Replacing the long-range repulsion in a 12-dot piece of the triangular lattice by a short-range lower bound

The dots, with one orbital each, lie on a triangular grid:

 1   2
   3   4   5   6
 7   8   9  10
          11  12

The 21 nearest-neighbour bonds are 1–2–3–4–5–6, 7–8–9–10–11–12, 1–3, 2–4, 3–7, 3–8, 4–8, 4–9, 5–9, 5–10, 6–10, 9–11 and 10–12. The Hamiltonian is H = −t Σ hᵢⱼ + U Σ nᵢ↑nᵢ↓ + Σ Vᵢⱼnᵢnⱼ, where hᵢⱼ = Σσ (c†ᵢσ cⱼσ + h.c.) hops along a bond. Here t = 1 and U = 4, so energies are in units of t. The last sum has each pair of dots once. At r spacings apart, Vᵢⱼ is 2/r rounded to 0.01.

E₀ is the lowest energy of this finite extended Hubbard model with four electrons. How much of the repulsion can a short-range model keep, while staying below it as an operator?

Bounds are rounded outwards (lower ones down, upper ones up), and the uniform repulsion W is rounded down. Errors come from the printed numbers.

Up to one-body terms the repulsion is ½Σᵢⱼ Vᵢⱼnᵢnⱼ, with Vᵢᵢ = U. Its rows for inequivalent dots are:
dot 1: 4.00, 2.00, 2.00, 1.15, 0.76, 0.55, 1.15, 1.00, 0.76, 0.58, 0.55, 0.46
dot 2: 2.00, 4.00, 2.00, 2.00, 1.15, 0.76, 1.00, 1.15, 1.00, 0.76, 0.67, 0.55
dot 3: 2.00, 2.00, 4.00, 2.00, 1.00, 0.67, 2.00, 2.00, 1.15, 0.76, 0.76, 0.58
dot 4: 1.15, 2.00, 2.00, 4.00, 2.00, 1.00, 1.15, 2.00, 2.00, 1.15, 1.00, 0.76
dot 5: 0.76, 1.15, 1.00, 2.00, 4.00, 2.00, 0.76, 1.15, 2.00, 2.00, 1.15, 1.00
dot 6: 0.55, 0.76, 0.67, 1.00, 2.00, 4.00, 0.55, 0.76, 1.15, 2.00, 1.00, 1.15

Put xᵢ = nᵢ − ρᵢ, with ρ = (0.31, 0.34, 0.52, 0.29, 0.29, 0.25, 0.25, 0.29, 0.29, 0.52, 0.34, 0.31) rounded from the symmetry-averaged density of H's numerical ground state, so that Σxᵢ = 0; all eigenvalues below are on such neutral vectors. If V − W is positive semidefinite on them, dropping ½x·(V − W)x can only lower the energy. This is Onsager's argument, and it leaves the repulsion W and a one-body potential. The simpler model's ground state, tried in the full H, also gives an upper bound. A uniform on-site W can be as large as V's least eigenvalue, 1.210, whose charge pattern is (0.22, −0.18, −0.37, 0.51, −0.14, −0.07, 0.07, 0.14, −0.51, 0.37, 0.18, −0.22). With W = 1.2, the dropped term's mean in H's numerical ground state is spread over V's eigenvectors as follows.

eigenvalue v | ⟨x²⟩ along it | ½(v − 1.2)⟨x²⟩
1.210 | 0.3486 | 0.002
1.258 | 0.2861 | 0.008
1.592 | 0.3754 | 0.074
1.626 | 0.4306 | 0.092
1.831 | 0.3091 | 0.098
1.866 | 0.2613 | 0.087
2.306 | 0.2868 | 0.159
3.246 | 0.2322 | 0.238
4.014 | 0.2146 | 0.302
4.197 | 0.2172 | 0.325
7.239 | 0.0531 | 0.160

A small semidefinite program then chooses, for each of three ranges, a W that is positive semidefinite on neutral vectors and makes that mean nearly least, and V − W ⪰ 0 is checked exactly after rounding. The table has one entry of each symmetry class where some W isn't 0.

dot or pair | V | W on-site | W up to one bond | W up to two bonds
1 | 4.00 | 1.64 | 2.81 | 3.49
2 | 4.00 | 1.80 | 2.67 | 3.13
3 | 4.00 | 1.37 | 2.69 | 3.22
4 | 4.00 | 0.55 | 2.29 | 2.89
5 | 4.00 | 1.34 | 2.46 | 2.94
6 | 4.00 | 1.85 | 2.72 | 3.31
1–2 | 2.00 | 0 | 0.96 | 1.37
1–3 | 2.00 | 0 | 0.92 | 1.42
2–3 | 2.00 | 0 | 0.79 | 1.25
2–4 | 2.00 | 0 | 0.60 | 1.07
3–4 | 2.00 | 0 | 0.65 | 1.08
3–7 | 2.00 | 0 | 0.83 | 1.32
3–8 | 2.00 | 0 | 0.71 | 1.12
4–5 | 2.00 | 0 | 0.56 | 0.95
4–8 | 2.00 | 0 | 0.63 | 0.96
4–9 | 2.00 | 0 | 0.66 | 0.91
5–6 | 2.00 | 0 | 0.79 | 1.16
1–4 | 1.15 | 0 | 0 | 0.38
1–7 | 1.15 | 0 | 0 | 0.67
1–8 | 1.00 | 0 | 0 | 0.28
2–5 | 1.15 | 0 | 0 | 0.22
2–7 | 1.00 | 0 | 0 | 0.39
2–8 | 1.15 | 0 | 0 | 0.32
2–9 | 1.00 | 0 | 0 | 0.09
3–5 | 1.00 | 0 | 0 | 0.13
3–9 | 1.15 | 0 | 0 | 0.23
4–6 | 1.00 | 0 | 0 | 0.15
4–7 | 1.15 | 0 | 0 | 0.31
5–8 | 1.15 | 0 | 0 | 0.16

Each interacting model's energy is certified by Cholesky factorization in every spin sector, in about 1.9 s. The best determinant found gives −5.401, which is 0.243 above the last row's upper bound. Errors are measured from that bound, as shares of this correlation energy.

W | largest eigenvalue of V − W | dropped term's mean in H's state | Σ⟨nᵢ↑nᵢ↓⟩ in the simpler model | E₀ ≥ | E₀ ≤ | lower bound's error
none (Hartree) | 7.24 | 3.353 | 0.35 | −9.221 | −5.340 | 1472%
uniform on-site | 6.04 | 1.545 | 0.27 | −7.286 | −5.528 | 676%
on-site | 5.71 | 1.220 | 0.26 | −6.964 | −5.524 | 543%
up to one bond | 2.36 | 0.306 | 0.23 | −5.958 | −5.636 | 129%
up to two bonds | 0.41 | 0.092 | 0.22 | −5.738 | −5.643 | 39%
all of V | 0.00 | 0.000 | 0.22 | −5.645 | −5.644 | –

Cutting V off in the fluctuations x, while keeping the one-body potential, isn't safe. Taking U alone or U and the bonds' Vᵢⱼ as W leaves least eigenvalues of −2.79 and −2.90 in V − W, and gives energies of about −3.066 and −5.354, both above E₀.